Heisenberg network of six spins with a mode that reaches three spins

With Pauli matrices X, Y, Z, and no cut-off on the quanta, whose energy is the unit,
H = h + a†a + gV(a + a†), g = 0.4,
h = Z₁ + Z₂ + Z₃ + Z₄ + Z₅ + Z₆ + 0.5(X₁X₂ + Y₁Y₂ + Z₁Z₂ + X₁X₃ + Y₁Y₃ + Z₁Z₃ + X₂X₃ + Y₂Y₃ + Z₂Z₃ + X₂X₄ + Y₂Y₄ + Z₂Z₄ + X₂X₅ + Y₂Y₅ + Z₂Z₅ + X₂X₆ + Y₂Y₆ + Z₂Z₆ + X₃X₄ + Y₃Y₄ + Z₃Z₄ + X₃X₆ + Y₃Y₆ + Z₃Z₆ + X₄X₅ + Y₄Y₅ + Z₄Z₅),
V = Z₁ + Z₄ + Z₆.
Enclose the lowest energy E.

Bounds are rounded outwards (lower ones down, upper ones up). Gaps come from the printed numbers.

h has the lowest level −6.670. With |A|² = A†A, dropping |a + gV|² leaves h − 0.16V² ≥ −7.696, where
V² = 3 + 2(Z₁Z₄ + Z₁Z₆ + Z₄Z₆).
The bound ignores the commutators
C = [h, V] = i(X₁Y₂ − Y₁X₂ + X₁Y₃ − Y₁X₃ − X₂Y₄ + Y₂X₄ − X₂Y₆ + Y₂X₆ − X₃Y₄ + Y₃X₄ − X₃Y₆ + Y₃X₆ + X₄Y₅ − Y₄X₅),
D = [V, C] = −2(X₁X₂ + Y₁Y₂ + X₁X₃ + Y₁Y₃ + X₂X₄ + Y₂Y₄ + X₂X₆ + Y₂Y₆ + X₃X₄ + Y₃Y₄ + X₃X₆ + Y₃Y₆ + X₄X₅ + Y₄Y₅),
C†C = 14 − 2(Z₁Z₂ + Z₁Z₃ + Z₂Z₄ − X₂X₅ − Y₂Y₅ + Z₂Z₆ + Z₃Z₄ − X₃X₅ − Y₃Y₅ + Z₃Z₆ + Z₄Z₅) + 4(X₁X₄ + Y₁Y₄ + X₁X₆ + Y₁Y₆ + X₄X₆ + Y₄Y₆) + 6(X₂X₃ + Y₂Y₃) − 2(X₁X₂Y₃Y₄ + X₁Y₂X₃Y₄ + Y₁X₂Y₃X₄ + Y₁Y₂X₃X₄ + X₁X₂Y₃Y₆ + X₁Y₂X₃Y₆ + Y₁X₂Y₃X₆ + Y₁Y₂X₃X₆ − X₁Y₂X₄Y₅ + X₁Y₂Y₄X₅ + Y₁X₂X₄Y₅ − Y₁X₂Y₄X₅ − X₁Y₃X₄Y₅ + X₁Y₃Y₄X₅ + Y₁X₃X₄Y₅ − Y₁X₃Y₄X₅ + X₂Y₃X₄Y₆ + X₂Y₃Y₄X₆ + Y₂X₃X₄Y₆ + Y₂X₃Y₄X₆ + X₂X₄Y₅Y₆ − X₂Y₄X₅Y₆ − Y₂X₄Y₅X₆ + Y₂Y₄X₅X₆ + X₃X₄Y₅Y₆ − X₃Y₄X₅Y₆ − Y₃X₄Y₅X₆ + Y₃Y₄X₅X₆) + 4(X₁Y₂Y₃X₄ + Y₁X₂X₃Y₄ + X₁Y₂Y₃X₆ + Y₁X₂X₃Y₆ + X₂X₃Y₄Y₆ + Y₂Y₃X₄X₆).

Eigenstates have ⟨[H, Va]⟩ = ⟨(C − V)a − gV²⟩ = 0. Adding cg times this and its adjoint turns the square into |a + g(1 − c)V − gcC|², and leaves h − g²[(1 + c²)V² − c(1 − c)D + c²C†C]. Its lowest level, a lower bound on E for any c, is at least −7.660 at c = 0.03, −7.642 at 0.05, −7.616 at 0.1, −7.617 at 0.15 and −7.646 at 0.2 (near the best of eleven values tried, 20 ms in all). For c = 0.1 the operator is
h − 0.1616V² + 0.0144D − 0.0016C†C.

The adiabatic bound works with the coordinate q = (a + a†)/2 instead. The zero-point energy of an oscillator of frequency κ gives a†a ≥ (1 − κ²)q² − (1 − κ)/2, and what is left can be minimized at each q. The lowest level of h + 0.8qV is concave in q, so it lies above its chords, and its slope is at most 2.4 in size. At q = −1.4, −1.2, …, 1.4 it is at least −7.234, −6.85, −6.482, −6.133, −5.928, −6.126, −6.376, −6.671, −7.001, −7.359, −7.738, −8.133, −8.541, −8.959, −9.385. With κ = 0.2 the worst piece is −6.451 − 2.09q + 0.96q² − 0.4, at q ≈ 1.089, so E ≥ −7.989. A finer and wider grid gives −7.988 at κ = 0.2, and a coherent state at q = 1.05 gives E ≤ −7.541.

Ritz gives −7.181 with 1 quantum, −7.410 with 2, −7.550 with 4 and −7.568440 with 8. From below, E ≥ x if every 64×64 pivot Fₙ = h + n − x − (n + 1)g²VFₙ₊₁⁻¹V is positive, where a completed square shows Fₙ ≥ n/2 for large n. With that and Ritz at 20 quanta, E is in [−7.5684698, −7.5684697] (0.1 s). Relative to the shift from h's level (≈ 0.898) the gaps are 14% (square), 5.3% (commutator) and 47% (adiabatic).

uncertified means | h | V² | D | C†C
lowest level at c = 0 | −6.57 | 7.04 | 8.46 | 16.83
at c = 0.1 | −6.53 | 7.24 | 7.93 | 16.75
Ritz state, with ⟨a†a⟩ ≈ 1.0 | −6.47 | 7.40 | 7.45 | 17.59

As g varies, with the lower bounds on the left:
g | square | commutator (c) | adiabatic (κ) | E | coherent state
0.1 | −6.728 | −6.719 (0.15) | −6.886 (0.8) | [−6.715, −6.714] | −6.709
0.2 | −6.905 | −6.875 (0.15) | −7.152 (0.55) | [−6.858, −6.857] | −6.841
0.3 | −7.220 | −7.162 (0.15) | −7.502 (0.35) | [−7.129, −7.128] | −7.103
0.4 | −7.696 | −7.616 (0.1) | −7.988 (0.2) | [−7.569, −7.568] | −7.541
0.6 | −9.204 | −9.108 (0.1) | −9.521 (0.1) | [−9.059, −9.058] | −9.041
0.8 | −11.510 | −11.427 (0.05) | −11.865 (0.05) | [−11.385, −11.384] | −11.373